Stability against breakup of charges (+2, +2, −1, −1, −1) of masses (1, 1, 1, 1, 1)

Five point charges move in continuous three-dimensional space, with H = Σ pᵢ²/2mᵢ + Σᵢ<ⱼ qᵢqⱼ/rᵢⱼ and ħ = 1. Particles 1 to 5 have charges +2, +2, −1, −1, −1 and masses 1, 1, 1, 1, 1. E is the bottom of the spectrum, at zero total momentum. No exclusion principle is imposed, as if identical particles were bosons or all had different internal states. Labels such as 13 name groups of particles. Is there a bound state, and by how much?

All bounds are rounded outwards (lower ones down, upper ones up), with T and the required −V rounded up. Percentages come from the printed numbers and, except the first trial function's, are rounded down.

By the HVZ theorem the continuum starts at the lowest breakup into two fragments. A trial energy proves binding only against lower bounds on those. A fragment with no attraction counts as 0, and a pair with attraction −g/r and ν = 1/mᵢ + 1/mⱼ has −g²/(2ν). Triples are bounded below by a verified local energy (Barta) or by their pairs, and quadruples by a splitting into triples. Upper bounds come from Gaussians or from their own breakups. Rounded outwards:
13, 14, 15, 23, 24, 25: g = 2, ν = 2, energy −1
123, 124, 125: [−1.00142, −1.00000], not shown to be below its pair 13
134, 135, 145, 234, 235, 245: [−1.47751, −1.47098], at least 47% below its pair 13
1234, 1235, 1245: [−2.16045, −2.00000]
1345, 2345: [−1.62242, −1.53775]

The breakups, up to symmetry, are:
fragments | their charges | energy
134 + 25 | 0, +1 | [−2.47751, −2.47098]
1234 + 5 | +2, −1 | [−2.16045, −2.00000]
1345 + 2 | −1, +2 | [−1.62242, −1.53775]
123 + 45 | +3, −2 | [−1.00142, −1.00000]
345 + 12 | −3, +4 | 0
The lowest is 134 + 25.

A first trial function is exp(−Σ aᵢⱼrᵢⱼ²), with a₁₃ = a₁₄ = a₁₅ = a₂₃ = a₂₄ = a₂₅ = 0.091 and the rest zero. Its kinetic energy is (3/2)Σaν ≈ (3/2)(6 × 0.091 × 2) ≈ 1.638. Each ⟨1/r⟩ is √(8/(πΩ)), where Ω is the pair's resistance in a network of conductances aᵢⱼ: Ω₁₂ = 7.326, Ω₁₃ = Ω₁₄ = Ω₁₅ = Ω₂₃ = Ω₂₄ = Ω₂₅ = 7.326, Ω₃₄ = Ω₃₅ = Ω₄₅ = 10.99. The potential energy is 4 × 0.5896 − 12 × 0.5896 + 3 × 0.4814 ≈ −3.273. The total, about −1.635, is 34% short of −2.47751.

Sums of such Gaussians, symmetrized and with every aᵢⱼ locally optimized as a random search adds terms, under a growing cap on their widths, give in ball arithmetic the upper bounds U. Margins are relative, and rounded down.
Gaussians | U | margin below −2.47751 | below −2.47098 (no proof) | seconds
1 | −2.372 | −4.26% | −4.01% | 0.03
4 | −2.626 | 5.99% | 6.27% | 0.2
12 | −2.676 | 8.01% | 8.29% | 1.0
35 | −2.68560 | 8.39% | 8.68% | 3.1
100 | −2.68698 | 8.45% | 8.74% | 12
300 | −2.68713 | 8.46% | 8.74% | 73

U first passes −2.47751 with four Gaussians. The system is bound, by at least 0.209. A separate splitting of H into triples gives E ≥ −3.4328, so the binding energy is at most 0.962.

In the last trial state (⟨1/r⟩ is rounded so as to raise the energy, and ⟨r⟩ is uncertified):
pairs | qᵢqⱼ | ⟨1/r⟩ | ⟨r⟩ | ⟨r⟩ of the pair alone
12 | +4 | 0.43384 | 2.82 | –
13, 14, 15, 23, 24, 25 | −2 | 0.72202 | 2.15 | 1.50
34, 35, 45 | +1 | 0.51823 | 2.54 | –
Its potential energy is thus V ≤ −5.3741, and its kinetic energy is found to be T ≤ 0.63213/m₁ + 0.63213/m₂ + 0.47430/m₃ + 0.47430/m₄ + 0.47430/m₅. For other masses the same state, best dilated, gives E ≤ −V²/(4T). That proves binding if it's below each breakup whose fragments don't have opposite charges, since a 1/r tail binds any that do. For a fragment of three or more, lighter particles keep the lower bound, and ones f times as heavy at worst multiply it by f. For example:
change | T | E ≤ | those breakups ≥ | verdict
m₁ × 0.8 | 2.8452 | −2.5376 | −2.4776 (134 + 25) | bound
m₁ × 1.25 | 2.5608 | −2.8195 | −2.8469 (134 + 25) | undecided
m₃ × 0.8 | 2.8058 | −2.5733 | −2.4776 (134 + 25) | bound
m₃ × 1.25 | 2.5923 | −2.7852 | −2.8469 (134 + 25) | undecided
m₁ and m₂ × 0.8 | 3.0033 | −2.4041 | −2.3664 (13 + 245) | bound
m₁ and m₂ × 1.25 | 2.4344 | −2.9659 | −2.9580 (13 + 245) | bound
m₃, m₄ and m₅ × 0.8 | 3.0429 | −2.3728 | −2.3664 (13 + 245) | bound
m₃, m₄ and m₅ × 1.25 | 2.4026 | −3.0051 | −2.9580 (13 + 245) | bound
At the original masses it's enough that −V ≥ 5.1605 > √(4 × 2.6872 × 2.47751). The repulsions add up to at most 3.291 and can only raise thresholds, so they could all be 6.4% stronger.